Bosons at fillings 2/3, 1 and 30 of the lowest Landau level, with V₀ = 1 and V₄ = 0.2

Spinless bosons on the infinite plane are confined to the lowest Landau level, with ν particles per flux quantum. A pair with relative angular momentum m costs Vₘ, with V₀ = 1 and V₄ = 0.2, and all others zero. We bound e, the least energy per particle, in this projected model.

Bounds are rounded outwards: lower ones down, and upper ones (the trial states' energies) up. Gaps and percentages come from the printed numbers.

The guiding centres Rⱼ have a structure factor s = ⟨|Σⱼ exp(ik·Rⱼ)|²⟩/N ≥ 0, averaged over angles and without the mean density's peak. Write x = k² and [f] = ∫s f exp(−x/2) dx. A particle has on average aₘ = 2ν − 2(−1)ᵐ + [Lₘ] ≥ 0 partners of relative angular momentum m, with Laguerre's Lₘ(x). The statistics make aₘ = 0 for odd m. With U = L₀ + 0.2L₄ = 6/5 − (4/5)x + (3/5)x² − (2/15)x³ + (1/120)x⁴, e = ½ΣVₘaₘ = 1.2ν − 1.2 + [U]/2. Since s ≥ 0, any W ≤ U has [W] ≤ [U]. A certificate is a W whose moment the constraints bound from below. Interval arithmetic proves each inequality for all x > 0.

ν = 2/3. No short certificate was found that gains much.

ν = 1.
W = −0.17L₁ + 0.02L₃ + 0.2L₄ = 0.05 − 0.69x + 1.26x²/2 − 0.82x³/6 + 0.2x⁴/24 ≤ U

x | 0.5 | 1 | 2 | 4 | 7.4 | 10 | 15
U | 0.934 | 0.875 | 1.067 | 1.200 | −0.905 | 3.200 | 96.08
W | −0.154 | −0.138 | 0.230 | 0.757 | −0.949 | 2.817 | 92.08

So [W] = 0.7 − 0.1ν + 0.2a₄, and e ≥ 0.3.

ν = 30. Use the same certificate.

So [W] = 0.7 − 0.1ν + 0.2a₄, and e ≥ 34.8 − 1.15 = 33.65.

From above, a condensate with one vortex in each cell of area 2π has e = νΣU(G²) exp(−G²/2), over all reciprocal vectors. The triangular lattice's first shells, of six each, have G² = 4π/√3 times 1, 3 and 4, where U = −0.8516, 763.5 and 3135. The table sums all shells, unrounded. Laughlin's 1/p state has aₘ = 0 for m < p, so its energy is at most the largest that the constraints then allow.

State | ν = 2/3 | ν = 1 | ν = 30
triangular vortex lattice | 0.774 | 1.16 | 34.79
square vortex lattice | 0.938 | 1.41 | 42.18
domains of Laughlin's 1/2 and a vortex lattice | 0.782 (lattice at ν = 3/4) | 1.30 (lattice at ν = 5/4) | –

Optimized lower bounds follow, first from the pair constraints up to a given m, and last with one group of them left out.

Constraints | ν = 2/3 | ν = 1 | ν = 30 | Time
m ≤ 4 | 0 | 0.31 | 33.86 | 0.01 s
m ≤ 5 | 0 | 0.35 | 33.96 | 0.02 s
m ≤ 7 | 0 | 0.35 | 33.96 | 0.02 s
m ≤ 11 | 0 | 0.35 | 33.97 | 0.03 s
m ≤ 15 | 0 | 0.35 | 33.97 | 0.04 s
m ≤ 19 | 0 | 0.35 | 33.97 | 0.05 s
m ≤ 19 without the statistics' zeros | 0 | 0 | 31.95 | –
m ≤ 19 without aₘ ≥ 0 | −0.468 | −0.09 | 33.54 | –

With gaps relative to the best trial energy:
At ν = 2/3, 0 ≤ e ≤ 0.774 (100%); these constraints give only the trivial lower bound.
At ν = 1, 0.35 ≤ e ≤ 1.16 (70%).
At ν = 30, 33.97 ≤ e ≤ 34.79 (2.4%).

The first amplitudes at the relaxations' optima are uncertified, and 0 means under 0.0005. They're left out for ν = 2/3.

m | 0 | 2 | 4 | 6
ν = 1: aₘ with pair constraints | 0.72 | 7.38 | 0 | 4.36
in the best trial state | 2.32 | 6.13 | 0 | 8.57
ν = 30: aₘ with pair constraints | 67.96 | 185.28 | 0 | 251.56
in the best trial state | 69.58 | 183.94 | 0 | 257.13